A particle in a polyiamond of 27 triangles

·· ·· ▼A ▲B ▼C ▲D ·· ▲E ··
·· ▼F ▲G ▼H ▲I ▼J ▲K ▼L ▲M
·· ▲N ▼O ▲P ▼Q ▲R ▼S ▲T ▼U
▲V ▼W ·· ▼X ▲Y ▼Z ▲a ·· ··

These equilateral triangles of side 1 are joined along their common edges. Bound the lowest eigenvalue λ₁ of the continuum −∇² with hard walls. Which corners limit the accuracy?

Bounds are rounded outwards (lower ones down, upper ones up), and the tabulated levels μ are rounded down. Gaps come from the printed bounds.

The area is 27√3/4, so Faber–Krahn gives λ₁ ≥ 1.554. Along the three lattice directions, chord lengths ℓ are at most (4, 4, 4) in H and R; (4, 4, 3) in G, I, K, O, Q and S; (4, 3, 3) in J and P. Each chord costs at least π²/ℓ², |∇ψ|² is 2/3 of the three squared derivatives' sum, and no triangle, listed or not, has a smaller Σ1/ℓ² than the first, so λ₁ ≥ (2π²/3)(1/16 + 1/16 + 1/16) ≥ 1.233.

Crouzeix–Raviart functions are linear on each triangle and match only at edge midpoints. Their lowest level μ obeys μu = 16u − 4s, where s sums u over the other edges of an edge's two triangles. By Collatz–Wielandt, the largest s/u for any positive u on the 31 inner edges bounds μ from below:

edge | u | s | s/u ≤
AB | 23 | 27 + 52 = 79 | 3.435
BC | 27 | 23 + 52 + 21 = 96 | 3.556
BH | 52 | 23 + 27 + 58 + 76 = 184 | 3.539
CD | 21 | 27 + 46 = 73 | 3.477
DJ | 46 | 21 + 76 + 64 = 161 | 3.500
EL | 19 | 46 + 21 = 67 | 3.527
FG | 30 | 58 + 49 = 107 | 3.567
GH | 58 | 52 + 30 + 49 + 76 = 207 | 3.569
GO | 49 | 30 + 58 + 32 + 55 = 175 | 3.572
HI | 76 | 52 + 58 + 76 + 85 = 271 | 3.566
IJ | 76 | 46 + 76 + 85 + 64 = 271 | 3.566
IQ | 85 | 76 + 76 + 73 + 78 = 303 | 3.565
JK | 64 | 46 + 76 + 46 + 60 = 228 | 3.563
KL | 46 | 19 + 64 + 60 + 21 = 164 | 3.566
KS | 60 | 64 + 46 + 65 + 39 = 214 | 3.567
LM | 21 | 19 + 46 + 10 = 75 | 3.572
MU | 10 | 21 + 14 = 35 | 3.500
NO | 32 | 49 + 10 + 55 = 114 | 3.563
NW | 10 | 32 + 3 = 35 | 3.500
OP | 55 | 49 + 32 + 73 + 42 = 196 | 3.564
PQ | 73 | 85 + 55 + 42 + 78 = 260 | 3.562
PX | 42 | 55 + 73 + 20 = 148 | 3.524
QR | 78 | 85 + 73 + 65 + 55 = 278 | 3.565
RS | 65 | 60 + 78 + 55 + 39 = 232 | 3.570
RZ | 55 | 78 + 65 + 28 + 24 = 195 | 3.546
ST | 39 | 60 + 65 + 14 = 139 | 3.565
TU | 14 | 10 + 39 = 49 | 3.500
VW | 3 | 10 | 3.334
XY | 20 | 42 + 28 = 70 | 3.500
YZ | 28 | 55 + 20 + 24 = 99 | 3.536
Za | 24 | 55 + 28 = 83 | 3.459

So μ ≥ 16 − 4×25/7 = 12/7, from GO and LM. Liu's bound 1/λ₁ ≤ 1/μ + (0.1893h)² allows for what such functions miss on triangles of side h. With h = 1 it gives λ₁ ≥ 1.615. From above, take a continuous piecewise linear ψ with these values on the lattice with h = 1/2, where dots lie on the wall:

         ·   ·   ·   ·   ·       ·
           ·   3   6   5   ·   ·   ·
     ·   ·   ·   9  12   9   ·   2   ·
       ·   4  10  16  17  12   7   4   ·
         ·   8  15  19  17  12   7   3   ·
       ·   4  10  16  17  12   7   3   ·
     ·   1   ·   8  12  10   ·   ·   ·
   ·   0   ·   ·   5   6   3   ·
 ·   ·   ·       ·   ·   ·   ·   ·

With Σψ² = 3633 and Σψψ′ = 9333 over neighbouring pairs, λ₁ ≤ 32(10899 − 9333)/(10899 + 9333) ≤ 2.477. On finer meshes, the same two methods give:

h | edges | μ | lower | upper | gap/upper | time
1/2 | 143 | 2.018 | 1.982 | 2.469 | 20% | 10 ms
1/4 | 610 | 2.1258 | 2.115 | 2.300 | 8.0% | 20 ms
1/8 | 2516 | 2.171 | 2.168 | 2.242 | 3.3% | 40 ms
1/16 | 10216 | 2.190 | 2.189 | 2.220 | 1.4% | 0.4 s (also bounding λ₂ to λ₅)

The finest mesh also proves λ₂ ≥ ρ = 4.82. For a normalized trial state u of energy Λ < ρ and a field σ with div σ = −Λu, let η² = ∫|σ − ∇u|². Lehmann–Goerisch gives 1/λ₁ ≤ 1/Λ + ρη²/(Λ²(ρ − Λ)).

degree | triangles | η² | lower | upper Λ | gap/upper | time
2 | 108 | 0.057 | 2.14 | 2.25 | 4.9% | 10 ms
4 | 108 | 0.015 | 2.186 | 2.214 | 1.3% | 20 ms
2 | 224, graded | 0.0077 | 2.197 | 2.212 | 0.68% | 10 ms
4 | 340, graded | 6.9×10⁻⁵ | 2.20453 | 2.204665 | 0.0061% | 50 ms

At a corner of angle θ, ψ grows as r to the power 180°/θ. With degree 4 and no grading, the small triangles that touch singular corners hold these shares of η²:

corner shared by | angle | exponent | share
RSTZa | 300° | 3/5 | 31.2%
DEJKL | 300° | 3/5 | 27.7%
ABFGH | 300° | 3/5 | 22.4%
NOPWX | 300° | 3/5 | 15.9%
FGNO | 240° | 3/4 | 2.3%
the other five together | – | – | 0.1%

The rest of the mesh holds 0.4%.